A waveguide of width 3 with three bulges

x | 0 | 4 | 6 | 9 | 11 | 12 | 14 | 17 | 21
ceiling | 3 | 4 | 3 | 3 | 4 | 4 | 3 | 4 | 3
floor | 0 | −1 | 0 | 0 | −1 | −1 | 0 | −1 | 0

Two hard walls run straight between these heights, and level beyond them. Bound the eigenvalues λₙ of −∇² below the continuum.

Bounds are rounded outwards (lower ones down, upper ones up), and all levels with the potential V are rounded down. Gaps and percentages come from the printed numbers.

The continuum's edge is π²/9 = 1.096623. A cross-section of width w costs at least V = π²/w², so the lowest level of −f″ + Vf is a lower bound. Trial states f(x) times the local transverse ground state instead see W = V + (π²(a² + ab + b²)/3 + (a − b)²/4)/w², where a and b are the floor's and ceiling's slopes. So every level of −f″ + Wf is an upper bound (Born–Huang).

x | w | a, b | Ww²
0 to 4 | 3 to 5 | −1/4, 1/4 | 49π²/48 + 1/16 = 10.14
4 to 6 | 5 to 3 | 1/2, −1/2 | 13π²/12 + 1/4 = 10.94
6 to 9 | 3 | 0, 0 | π² = 9.870
9 to 11 | 3 to 5 | −1/2, 1/2 | 13π²/12 + 1/4 = 10.94
11 to 12 | 5 | 0, 0 | π² = 9.870
12 to 14 | 5 to 3 | 1/2, −1/2 | 13π²/12 + 1/4 = 10.94
14 to 17 | 3 to 5 | −1/3, 1/3 | 28π²/27 + 1/9 = 10.35
17 to 21 | 5 to 3 | 1/4, −1/4 | 49π²/48 + 1/16 = 10.14

At the energy edge − κ², the solution that decays on the left starts with f′/f = κ. By Sturm, a level lies lower exactly if f has a node or ends with f′/f < −κ. In unit steps, integrate with each step's least V at κ = 0.75, and with its largest W at κ = 0.57. The integration carries unrounded values.

to x | w there | least V | f′/f | largest W | f′/f
1 | 7/2 | 0.806 | 0.592 | 1.126 | 0.588
2 | 4 | 0.617 | 0.427 | 0.828 | 0.407
3 | 9/2 | 0.487 | 0.264 | 0.634 | 0.184
4 | 5 | 0.395 | 0.093 | 0.501 | −0.095
5 | 4 | 0.395 | −0.049 | 0.684 | −0.206
6 | 3 | 0.617 | 0.033 | 1.216 | 0.222
7 | 3 | 1.097 | 0.496 | 1.097 | 0.430
8 | 3 | 1.097 | 0.685 | 1.097 | 0.521
9 | 3 | 1.097 | 0.735 | 1.097 | 0.554
10 | 4 | 0.617 | 0.475 | 1.216 | 0.635
11 | 5 | 0.395 | 0.220 | 0.684 | 0.329
12 | 5 | 0.395 | 0.060 | 0.395 | −0.075
13 | 4 | 0.395 | −0.081 | 0.684 | −0.180
14 | 3 | 0.617 | −0.001 | 1.216 | 0.247
15 | 11/3 | 0.734 | 0.187 | 1.150 | 0.478
16 | 13/3 | 0.526 | 0.150 | 0.770 | 0.322
17 | 5 | 0.395 | 0.003 | 0.551 | 0.062
18 | 9/2 | 0.395 | −0.142 | 0.501 | −0.221
19 | 4 | 0.487 | −0.222 | 0.634 | −0.477
20 | 7/2 | 0.617 | −0.180 | 0.828 | −0.795
21 | 3 | 0.806 | 0.083 | 1.126 | −1.657

The first ends above −0.75 with no node, so no level is below 0.5341. The second ends below −0.57, so λ₁ ≤ 0.7718. These and finer steps give these levels, where with V only the first is a bound:

step | levels with V | with W
1 | 0.5478, 0.6264, 0.6603, 0.9667, 1.0476 | 0.7641, 0.8344, 0.8738
1/4 | 0.6079, 0.6773, 0.7058, 1.0388, 1.09130 | 0.6836, 0.7490, 0.7791, 1.096571
1/32 | 0.6274, 0.6949, 0.7222, 1.0592 | 0.6627, 0.7284, 0.7583, 1.0866

Cutting off a lead 1.5 widths down with a Robin wall of coefficient κ leaves a tail that costs at least its threshold minus κ². So λₙ is at least the smaller of that and the cut region's n-th level, which finite elements bound by Lehmann–Goerisch. The same functions, with tails that decay at the rate κ, give upper bounds. Binding is the edge minus the upper bound.

n | κ | lower | upper | binding/edge | gap/binding
1 | 0.6654 | 0.653645 | 0.653651 | 40.4% | 0.0014%
2 | 0.6143 | 0.719166 | 0.719167 | 34.4% | 0.00026%
3 | 0.5898 | 0.748636 | 0.748638 | 31.7% | 0.00057%
4 | 0.1314 | 1.07933 | 1.07935 | 1.58% | 0.12%

Neumann cuts at x = 0 and 21 leave level 5 at or above 1.124, so exactly four levels lie below the edge. Of the binding energies of the first four, in steps of 1/32, V gives 106%, 106%, 108% and 217%, and W gives 98%, 98%, 97% and 58%.